Zero-range trimers of two identical ¹³³Cs bosons and one ⁸⁷Rb atom

Two identical ¹³³Cs bosons and one ⁸⁷Rb atom are at rest in the continuum, with orbital angular momentum L = 0. Units are such that ħ²/2m = 87/133 and 1. The ¹³³Cs–⁸⁷Rb pairs alone have zero-range s-wave forces, which act only while the third particle's wave number q is below Λ = 1. The scattering length is a = −20, −200, −3000, ∞, 5000, 200 or 40. Enclose the trimers' energies E = −B.

Bounds and ranges are rounded outwards (lower ends down, upper ends up), with λ rounded up. Percentage excesses and successive ratios come from the printed bounds.

Counting levels. Below the dimer threshold, the number of levels under −B equals the number of eigenvalues above 1 of the Skorniakov–Ter-Martirosian kernel K(q, q′) on 0 < q < Λ (Birman–Schwinger). With k = ħ²/2m, a pair ij and its spectator l have kinetic energy κp² + νq², where κ = kᵢ + kⱼ and ν = kₗ + kᵢkⱼ/κ, and d(q) is the pair's inverse scattering amplitude. Passing a particle k from a pair κ to a pair κ′ contributes w/(π sin φ) times the Legendre function Q₀(z) = artanh(1/z), where sin φ = k/√(κκ′) and w counts the exchanges:
¹³³Cs–⁸⁷Rb has κ = 220/133 and ν ≈ 1.050, so d(q) = √(0.6345q² + 0.6045B) − 1/a;
w = 1 and sin φ ≈ 0.6045 give K ≈ 0.5265 Q₀[((220/133)q² + (220/133)q′² + B)/(2qq′)]/√(d(q) d(q′)).
These decimals are rounded, and everything is calculated from the unrounded κ, ν and sin φ.

Scale invariance. At B = 1/a = 0 and without the cut-off, K multiplies q^(is − 1/2) by 2w sinh(φs)/[s sin 2φ cosh(πs/2)]. At s = 0 and φ ≈ 0.64920 this becomes 2wφ/sin 2φ, which is at most λ = 1.349. It falls to 1 at s₀ ∈ [0.53570, 0.53571], so when every a is infinite there is an Efimov tower, with energy ratios tending to exp(2π/s₀) ≈ 1.241×10⁵. Since Q₀ is positive and falls as B grows, Schur's test rules out levels below −B if d(q) ≥ λq√(ν/κ) for all q < Λ. Take a = 40, where the threshold is at B ≈ 0.001034. The worst q is Λ, so B ≤ κ(λΛ√(ν/κ) + 1/a)² − νΛ² ≤ 0.951.

Sharper tests. A trace of K² or K⁴ below 1 also excludes levels. For two-sided bounds, K is interpolated at n Gauss points on each of about 8 panels (more at shallower depths). Analyticity bounds the error in the Hilbert–Schmidt norm by a δ ∝ 3⁻ⁿ, and no eigenvalue moves by more. For the lowest level:
test | B ≥ | B ≤ | its excess over the best lower bound | time
Schur's test | – | 0.951 | 25079% | <0.01 s
tr K² < 1 | – | 0.00544 | 44% | 0.04 s
tr K⁴ < 1 | – | 0.0038860 | 2.9% | 0.05 s
n = 7, δ ≈ 0.11 | 0.0020 | 0.0088 | 133% | 0.05 s
n = 10, δ ≈ 0.0041 | 0.00367 | 0.00389 | 3.0% | 0.05 s
n = 14, δ ≈ 5.0×10⁻⁵ | 0.0037756 | 0.0037783 | 0.037% | 0.07 s
n = 19, δ ≈ 2.1×10⁻⁷ | 0.003776915 | 0.003776936 | 0.00056% | 0.1 s
At that level K's largest eigenvalues in size are about 1.000, 0.386, 0.134, 0.048 and 0.018; all but the 1 are slack in the traces. As the depth below threshold shrinks, the three highest eigenvalues rise (uncertified; the trace runs over all, unrounded):
depth | first | second | third | tr K²
0.3 | 0.3090 | 0.0293 | 0.00315 | 0.09638
0.03 | 0.6677 | 0.1604 | 0.0382 | 0.4731
0.003 | 0.9874 | 0.3762 | 0.1291 | 1.136
0.0003 | 1.353 | 0.6183 | 0.2473 | 2.286
3×10⁻⁵ | 1.745 | 0.7686 | 0.3225 | 3.762
3×10⁻⁷ | 2.077 | 0.8448 | 0.3622 | 5.187

The spectrum, with n = 19 (14 for the last column) and up to five levels. Depths are measured from the threshold.
a | threshold B | depths of the levels | any other is shallower than
−20 | 0 | none found | 1×10⁻¹¹
−200 | 0 | none found | 1×10⁻¹¹
−3000 | 0 | [0.0002024, 0.0002025] | 1×10⁻¹¹
∞ | 0 | [0.00022605, 0.00022607]; [1.8214×10⁻⁹, 1.8217×10⁻⁹] | 1×10⁻¹¹
5000 | 6.617×10⁻⁸ | [0.0002405, 0.0002406]; [7.290×10⁻⁸, 7.291×10⁻⁸] | 1×10⁻¹¹
200 | 4.135×10⁻⁵ | [0.0006294, 0.0006295]; [2.344×10⁻⁷, 2.346×10⁻⁷] | 4×10⁻⁹
40 | 0.001034 | [0.002743, 0.002744] | 1×10⁻⁷
At a = ∞ successive ratios lie in [1.240×10⁵, 1.242×10⁵], against the limit of about 1.241×10⁵. At a = −3000 the trimer is Borromean, as no pair binds.